One electron on the bare nuclei of C₂H₇ClSi (SMILES [SiH3]CCCl)

The 11 nuclei of C₂H₇ClSi are fixed by this idealized Z-matrix, in bohr and degrees:
Si1
C2 Si1 3.5
C3 C2 2.9 Si1 114
Cl4 C3 3.35 C2 110 Si1 180
H5 Si1 2.8 C2 110 C3 180
H6 Si1 2.8 C2 110 C3 −60
H7 Si1 2.8 C2 110 C3 60
H8 C2 2.05 Si1 108 H5 −60
H9 C2 2.05 Si1 108 H5 60
H10 C3 2.05 C2 112 Si1 −60
H11 C3 2.05 C2 112 Si1 60
One nonrelativistic electron in ℝ³ has H = −½Δ − Σ Zᵢ/rᵢ in atomic units. We enclose the deepest levels of this ion, C₂H₇ClSi⁴⁹⁺.

Bounds are rounded outwards (lower ones down, upper ones up). Percentages come from the printed numbers.

Near a nucleus Z, the other 10 attract by Φ + U₁ + U₂ + …, where the multipole Uₗ has the angular mean square (Mₗrˡ)²/(2l+1), so M₁ is the field. Its 1s level should be near e = −Z²/2 − Φ. Distances are shown rounded, but all sums use them unrounded.
Si1: Φ = 6/3.5 + 6/5.38 + 17/8.38 + 3×1/2.8 + 2×1/4.57 + 2×1/5.80 ≈ 6.713, so e ≈ −104.713. The fields, 0.49 from C2, 0.24 from Cl4, 0.21 from C3, 0.13 from H5 and 6 more, combine to M₁ = 0.920; M₂ = 0.169 and M₃ = 0.074.
Cl4: Φ = 14/8.38 + 6/5.13 + 6/3.35 + 1/10.3 + 2×1/9.33 + 2×1/5.43 + 2×1/4.43 ≈ 5.764, so e ≈ −150.264. The fields, 0.53 from C3, 0.23 from C2, 0.20 from Si1, 0.051 from H10 and 6 more, combine to M₁ = 1.10; M₂ = 0.232 and M₃ = 0.055.

Cutting space into disjoint balls and their exterior, with Neumann conditions, lowers every level. For a nucleus alone in a ball of radius d, the slopes of hydrogen's regular s and p solutions at Zd give floors, in units of Z²: Cl (d = 0.9) has its first two levels above −0.501×289 and −0.126×289; Si (d = 1) has its first two levels above −0.501×196 and −0.127×196; C (d = 0.7) has no level under −0.522×36; H (d = 0.6) has no level under −2.557. In Cl4's ball the others attract by at most Σ Z/(distance − 0.9) ≈ 14/7.48 + 6/4.23 + 6/2.45 + 1/9.40 + 2×1/8.43 + 2×1/4.53 + 2×1/3.53, which rounds up to 7.1. The exterior's potential is harmonic, so it is lowest on some ball's surface. For each ball, here are that attraction, the floors under its first two levels, and the floor under the potential on its surface.
ball | others | first | second | surface
Si1 | 8.8 | −107.0 | −33.7 | −22.8
C2 | 14.4 | −33.2 | – | −23.0
C3 | 14.8 | −33.6 | – | −23.4
Cl4 | 7.1 | −151.9 | −43.6 | −26.0
H8 (the worst H) | 14.3 | −16.9 | – | −16.0
So at most 2 levels lie under ρ = −43.6, set by Cl4's second level, and the ground energy is at least −151.9, against −1250 for the united atom. The balls tried give no ρ a full hartree above the 1s levels of C, so those aren't enclosed.

With that count, Temple's lower bound lies about σ²/(−43.6 − e) under the energy of a trial function with variance σ². A plain 1s has σ² ≈ M₁²/Z² + 9M₂²/2Z⁴ + 45M₃²/Z⁶. The factor 1 + Σ Uₗ(1/(lZ²) + r/((l+1)Z)), over l ≤ L, cancels those multipoles and gains about 9M₁²/4Z⁴ + 15M₂²/2Z⁶ + 525M₃²/8Z⁸.
Si1: σ² ≈ 0.920²/196 + 0.169²/8537 + 0.074²/167323 ≈ 0.0043, and with every remainder bounded it is at most 0.0044, costing 0.0044/61.1 = 7.2×10⁻⁵. Polarizing gains 5.0×10⁻⁵ + 2.8×10⁻⁸ + 2.4×10⁻¹⁰, and leaves σ² ≤ 3.8×10⁻⁶, 5.3×10⁻⁸, 1.8×10⁻⁸ for L = 1, 2, 3.
Cl4: σ² ≈ 1.10²/289 + 0.232²/18560 + 0.055²/536390 ≈ 0.0042, and with every remainder bounded it is at most 0.0043, costing 0.0043/107 = 4.0×10⁻⁵. Polarizing gains 3.3×10⁻⁵ + 1.7×10⁻⁸ + 2.8×10⁻¹¹, and leaves σ² ≤ 3.2×10⁻⁶, 1.4×10⁻⁸, 7.8×10⁻⁹ for L = 1, 2, 3.

Lehmann's method treats the 2 functions together: if (H−λ)(H−ρ) is negative on the span of m of them, m levels lie between λ and ρ. Terms between sites are bounded by Cauchy–Schwarz. This and Ritz's upper bounds take 0.2 s of interval arithmetic. The table has each level's enclosure without polarization, its widths before rounding as L grows, and the best enclosure.
level | near | L=0 | widths at L=1, 2, 3 | best | width/Φ
1 | Cl4 | [−150.263885, −150.263844] | 3×10⁻⁸, 1×10⁻¹⁰, 7×10⁻¹¹ | [−150.263877743, −150.263877742] | 2×10⁻⁸%
2 | Si1 | [−104.713103, −104.713031] | 6×10⁻⁸, 8×10⁻¹⁰, 3×10⁻¹⁰ | [−104.713081171, −104.713081170] | 1×10⁻⁸%

To more digits Si1's e is in [−104.7130316, −104.7130315], so level 2 lies between 4.95×10⁻⁵ and 4.97×10⁻⁵ below it. The balls' −151.9 was 1.1% too low.